A Delsarte–Yudin test of the 2-element subsets of 15 objects with all antipodes as a ground state of −ln r on S¹³

N = 210 classical particles lie on the unit sphere in ℝ¹⁴, and r is the chord between two. The energy E sums −ln r over all 21945 pairs, and E₀ is its minimum. The candidate is the vectors in ℝ¹⁵ with 2 entries 13 and 13 entries −2, normalized, in the hyperplane of zero sum, together with their negatives.

Bounds are rounded outwards (lower ones down, upper ones up). Unlike other decimals, differences from a bound (also as percentages) use its printed value.

Each has squared length 390. Moving j of the positive entries, in C(2, j) C(13, j) ways, lowers the dot product by 225j, so the inner product of the unit vectors is 1 − (15/26)j. The negatives repeat each count with the opposite sign.

With t = x·y = 1 − r²/2, a pair has f(t) = −½ ln(2 − 2t). The zonal polynomials of S¹³ are P₁ = t, P₂ = (14t² − 1)/13, P₃ = (16t³ − 3t)/13, P₄ = (96t⁴ − 32t² + 1)/65, P₅ = (24t⁵ − 12t³ + t)/13, … Decimals are calculated from unrounded values, and then rounded.
t | partners n | f | P₂ | P₃ | P₄ | P₅
−1 | 1 | −0.69314718 | 1 | −1 | 1 | −1
−11/26 | 26 | −0.52298428 | 509/4394 | 253/57122 | −9437/371293 | 0.012334
−2/13 | 78 | −0.41812401 | −113/2197 | 886/28561 | 1693/371293 | −0.0086322
2/13 | 78 | −0.26304655 | −113/2197 | −886/28561 | 1693/371293 | 41666/4826809
11/26 | 26 | −0.071550422 | 509/4394 | −253/57122 | −9437/371293 | −0.012334
So E/N = ½ Σ n f = −34.641177. The candidate's structure factors S_k = 1 + Σ n P_k are S₁ = 0, S₂ = 0, S₃ = 0, S₄ = 39690/28561, S₅ = 0, so it's a 3-design. Any configuration's S_k are sums of squares, and for h = Σ c_k P_k,
2E/N = 210c₀ − h(1) + Σ n (f − h) + Σ_(k≥1) c_k S_k.
A bound needs h ≤ f and c₁, c₂, … ≥ 0.

In an ideal 4-design, the 209 partners would have Σt = −1, Σt² = 14, Σt³ = −1, Σt⁴ = 29/16. Radau quadrature puts them at −1 and the roots of 16t² − 1, with weights 1, 104, 104. The divided differences of f at −1, −1/4, −1/4, 1/4, 1/4 are
order 0: −0.69314718, −0.45814537, −0.45814537, −0.20273255, −0.20273255
order 1: 0.31333575, 0.4, 0.51082562, 0.66666667
order 2: 0.11555233, 0.22165125, 0.31168209
order 3: 0.084879134, 0.18006168
order 4: 0.076146034
Newton's products expand as
t + 1 = 1 + P₁
(t + 1)(t + 1/4) = 9/28 + (5/4) P₁ + (13/14) P₂
(t + 1)(t + 1/4)² = 19/112 + (3/4) P₁ + (39/28) P₂ + (13/16) P₃
(t + 1)(t + 1/4)²(t − 1/4) = 5/448 + (5/32) P₁ + (325/672) P₂ + (65/64) P₃ + (65/96) P₄
So h = −0.32742062 + 0.53333333 P₁ + 0.26234968 P₂ + 0.14630011 P₃ + 0.05155721 P₄. The slack f − h = (t + 1)(t + 1/4)²(t − 1/4)² f⁽⁵⁾(ξ)/120 is nonnegative, like every derivative of f. Hence E₀/N ≥ (210c₀ − h(1))/2 ≈ (210 × (−0.32742062) − 0.66611971)/2, and
−34.7123 ≤ E₀/N ≤ −34.6411.

These bounds differ by 0.0712, which is 14% of the 0.511 saved over random positions. Of the slack, 6.4% comes from t = −11/26, 3.7% from t = −2/13, 6.6% from t = 2/13, 32.9% from t = 11/26 and 50.4% from S₄. The candidate is not a ground state: numerical descent reaches a verified E/N ≤ −34.6954, which is below the candidate's E/N by 0.0542, or 76% of the gap. So −34.7123 ≤ E₀/N ≤ −34.6954.

Lower degrees give −36.5 (degree 1, contacts at −0.005), −35.36 (degree 2, contacts at −1, 0.063) and −34.75 (degree 3, contacts at −0.294, 0.227).